Making a bootstrap see the offset charge of a Cooper-pair box with Josephson energy −4 cos φ − cos 3φ − 3 cos 4φ

An island has H = 4(n − g)² + V in units of e²/2C, with V = −4 cos φ − cos 3φ − 3 cos 4φ and offset charge g = 0.5. The phase has period 2π, and n = −i d/dφ counts Cooper pairs, with no cut-off. Bound the ground energy E₀.

Bounds, including those on ε and the shift, are rounded outwards (lower ones down, upper ones up). Gaps and percentages come from the printed numbers.

The charging energy is 4n² − 4n + 1. With u = exp(iφ), n − g has the same commutators as n, so squares alone can't prove more than the ground energy at g = 0. But charges are integers, which makes P = n(n − 1) nonnegative.

The bound that ignores the offset is min ε, where ε is the local energy of any exp F at g = 0. Take
  F = 0.67 cos φ + 0.04 cos 3φ + 0.03 cos 4φ
  ∂F = −0.67 sin φ − 0.12 sin 3φ − 0.12 sin 4φ
  ε = −0.9554 − 1.3776 cos φ + 0.5762 cos 2φ + 0.1184 cos 3φ − 0.7584 cos 4φ + 0.3216 cos 5φ + 0.0288 cos 6φ + 0.0576 cos 7φ + 0.0288 cos 8φ
A sum of squares proves ε ≥ −2.31, so E₀ ≥ −2.31. On the charge states −1, 0, 1, 2,
  H = [9, −2, 0, −0.5; −2, 1, −2, 0; 0, −2, 1, −2; −0.5, 0, −2, 9],
and the vector (0.2, 1, 1, 0.2) gives E₀ ≤ −1.40.

Level L imposes ⟨O†O⟩ ≥ 0 on products of up to L of V's exponentials, or up to L − 1 and one charge, and ⟨O†PO⟩ ≥ 0 on products of up to L − 1. The duals are checked exactly. The gap is the distance to the best upper bound, relative to the shift E₀(g) − E₀(0) ≈ 0.112.

L | free moments | lower bound without P | with P | gap | seconds
1 | 13 | −2.11 | −2.11 | 4.8 | 0.02
2 | 38 | −1.689 | −1.588 | 0.10 | 0.09
3 | 62 | −1.68833109 | −1.57626470 | 5.2×10⁻⁶ | 0.4

A trial state with |n| ≤ 30 gives E₀ ≤ −1.57626412. At g = 0, the last bound without P and a similar trial state put E₀(0) in [−1.68833109, −1.68833106], so the shift lies in [0.11206636, 0.11206697]. At level 2 the heaviest term with P is about 1.8 O†PO, with O ≈ 1 − 0.2u − 0.2u⁻¹, rounded to tenths and without any smaller terms.

kept at level 3 (selected cases) | lower bound | part of the full gain
no P | −1.6884 | 0%
only ⟨P⟩ ≥ 0 | −1.6884 | 0%
⟨O†PO⟩ with up to one exponential | −1.5874 | 90.1%
everything | −1.5763 | 100%

The last optimum without P has ⟨n⟩ = g and ⟨n(n − 1)⟩ = 0.045, so ⟨P⟩ ≥ 0 by itself doesn't exclude it.

As the offset varies:

g | E₀, from level 3 and a trial state
0.1 | [−1.678313, −1.678312]
0.2 | [−1.651451, −1.651450]
0.3 | [−1.616889, −1.616887]
0.4 | [−1.587717, −1.587716]